Casimir inequalities for a spin-(3/2, 3/2, ½) Heisenberg strip with three sites, one hexagon and one octagon per cell

Each cell n ∈ ℤ has spins aₙ, bₙ and cₙ of lengths 3/2, 3/2 and ½ (ħ = 1), and

H = Σₙ [aₙ·bₙ + bₙ·aₙ₊₁ + aₙ·cₙ + cₙ·aₙ₊₂].

Bound the ground-state energy per cell, e, in exact rationals by adding angular momenta.

Bounds and percentage ranges are rounded outwards (lower ends down, upper ends up), but a fraction's decimal after ≈ is rounded to the nearest. The gap and percentages come from the printed bounds.

Averaged over n, let x = ⟨aₙ·bₙ + bₙ·aₙ₊₁⟩/2 and y = ⟨aₙ·cₙ + cₙ·aₙ₊₂⟩/2, so that e = 2x + 2y. A block here is two groups of spins, with one coupling inside each and one between them. The pairs in a group of total length A add up to [A(A + 1) − Σs(s + 1)]/2, and groups of lengths A ≥ B have a scalar product in [−B(A + 1), AB]. A block's lowest level, averaged over its images under the lattice's symmetries, is a linear inequality on the means, and a linear program combines these.

Single bonds give x ≥ −15/4 and y ≥ −5/4, so e ≥ −15/2 − 5/2 = −10.

Blocks of three spins:
- b₁·(a₁ + a₂) ≥ −3/2×(3 + 1), so x ≥ −3 (the last optimum had −15/4).
- c₁·(a₁ + a₃) ≥ −½×(3 + 1), so y ≥ −1 (was −5/4).
Then e = 2x + 2y ≥ −6 − 2 = −8. An optimal point is x = −3, y = −1.

Blocks of four spins:
- a₂·(b₁ + b₂ + c₂) ≥ −3/2×(7/2 + 1), so 2x + y ≥ −27/4 (was −7).
Then e = (2x + y) + y ≥ −27/4 − 1 = −31/4 = −7.75. An optimal point is x = −23/8, y = −1.

Blocks of five spins:
- a₃·(c₁ + b₂ + b₃ + c₃) ≥ −3/2×(4 + 1), so x + y ≥ −15/4 (was −31/8).
Then e = 2(x + y) ≥ −15/2 = −7.5. An optimal point is x = −3, y = −3/4. Such blocks of six gain nothing in x and y alone.

All two-group blocks of up to six among nine consecutive spins (ordered a₁, b₁, c₁, a₂, …), with 16 unknowns, stay at −15/2.

From above, take products of blocks in which two groups at full length are coupled to their least total spin. The projection theorem gives the moments, and a bond between blocks has their product. Periods of 1, 2 and 3 cells were searched.
- Single spins, repeated every cell: point a₁ up and b₁, c₁ down. Then x = −9/4 and y = −3/4, so e ≤ −6.
- Pairs: nothing lower was found.
- Up to five spins, repeated every three cells: couple a₁ + a₂ (spin 3) with b₁ to total spin 3/2, pointing up, so that, for example, ⟨a₁·b₁⟩ = −3, ⟨aᶻ₁⟩ = 6/5 and ⟨bᶻ₁⟩ = −9/10; couple c₁ + b₂ + b₃ + c₃ (spin 4) with a₃ to total spin 5/2, pointing down, so that, for example, ⟨b₂·a₃⟩ = −45/16, ⟨c₁·a₃⟩ = −15/16, ⟨bᶻ₂⟩ = −75/56, ⟨cᶻ₁⟩ = −25/56 and ⟨aᶻ₃⟩ = 15/14; point c₂ down. Then x = (−2×3 − 2×45/28 − 2×45/16)/6 = −277/112 and y = (−2×15/28 − 2×3/5 − 2×15/16)/6 = −387/560, so e ≤ −443/70 ≈ −6.3286.

Numerically, locally translation-invariant density matrices on 7 spins certify e ≥ −7.428 (0.9 s for the best cluster tried), and a matrix-product state of bond dimension 32 certifies e ≤ −7.188 (1 s). The gap between the rational bounds −15/2 and −443/70 is 1.17, about 16% of |e| ≈ 7.188. By the numerical bounds, the rational lower bound's own error is 6 to 27% of that gap.

The matrix-product state has x = −2.718 and y = −0.876 (uncertified).

With coupling J on the y bonds, e = 2x + 2Jy. The inequalities above give:

J | optimal x, y | e ≥
0 to 1 | −3, −3/4 | −6 − (3/2)J
1 to 4 | −11/4, −1 | −11/2 − 2J